Torsional levels of 4-cyanophenol

Let φ be the C–C–O–H dihedral angle of 4-cyanophenol (SMILES N#Cc1ccc(O)cc1). In cm⁻¹, on 2π-periodic functions,

H = −F d²/dφ² + V, F = 21.1, V = 696 − 718 cos 2φ + 22 cos 4φ.

V was fitted to MP2/def2-TZVP energies along a relaxed scan (rms error 0.9 cm⁻¹), and F to the inverse reduced moment of inertia; the rounded numbers define H. Let E₀ < E₁ < … be the levels whose states are even in φ and have period π. Bound the ground level E₀ and the spacings above it, and find what they prove about the shape of 4-cyanophenol. All claims are about this model, not about experiment.

Bounds, including derived ones, the tabulated min U and any figure marked "at least", are rounded outwards (lower ones down, upper ones up). Percentages come from the printed numbers.

Between 0° and 90°, V peaks at 90° (1436.0). The well at 0° has V = 0.00 and V″ = 2520.0, so its harmonic quantum is √(2·21.1·2520.0) = 326.10 and its harmonic ground level 163.05.

For any S(φ), Barta's inequality with exp S gives E₀ ≥ min U, where U = V − 21.1(S″ + S′²). A cosine series S makes U a polynomial in cos 2φ, whose minimum is checked by Sturm's theorem.

S = 1.8 cos 2φ gives U ≈ 559.3 − 566.1 cos 2φ + 158.7 cos 4φ, with the minimum 148.2 at 13°.

S = 2.411 cos 2φ − 0.1345 cos 4φ gives a U with the minima 158.08 at 0° and 158.09 at 24°.

S = 2.6793 cos 2φ − 0.24056 cos 4φ + 0.01903 cos 6φ gives a U with the minima 159.282 at 10° and 159.283 at 32°.

cosines in S | best min U found | distance to the upper bound 159.604788, relative to the zero-point energy 160 | time
1 | 148.1 | 7.2% | 80 ms
2 | 158.0 | 1.0% | 100 ms
3 | 159.28 | 0.20% | 100 ms
4 | 159.513 | 0.057% | 200 ms
6 | 159.591 | 0.0086% | 300 ms
8 | 159.6014 | 0.0021% | 500 ms
12 | 159.60425 | 0.00034% | 1.2 s

Excited levels need another argument. Keep cos mφ for even m ≤ M. Within the omitted waves H ≥ 21.1m², and only the first 2 of them couple back, so a finite matrix bounds every level from below. That floor passes E₁ only from m ≈ √(764.0/21.1) = 6.0. The upper ends are Ritz values, and the results after this table use M = 16.

M | E₀ | E₁ | time
8 | [159.6023, 159.6115] | [763.5, 764.7] | 4 ms
12 | [159.604787, 159.604788] | [763.950775, 763.950842] | 6 ms
16 | [159.604787, 159.604788] | [763.950786, 763.950787] | 6 ms

In this table Barta's bound with 4 cosines is passed at M = 8. The lowest harmonic level, 163.05, is too high by at least 3.4.

With E₁ in [763.950786, 763.950787], the spacing E₁ − E₀ is 604.34 to 604.35. The same truncation works in the other sectors, where the bounds are subtracted before rounding. Among sin mφ with even m, the lowest level is 311.30 to 311.31 above E₀. Among cos mφ with odd m, the lowest level is 0.00035838 to 0.00035839 above E₀. Among sin mφ with odd m, the lowest level is 311.29 to 311.30 above E₀. E₀ is about 1276.4 below the lowest peak, at 90°.

Gaps and ratios use the printed bounds unless stated. Intermediate decimals and uncertified values are each rounded from full precision.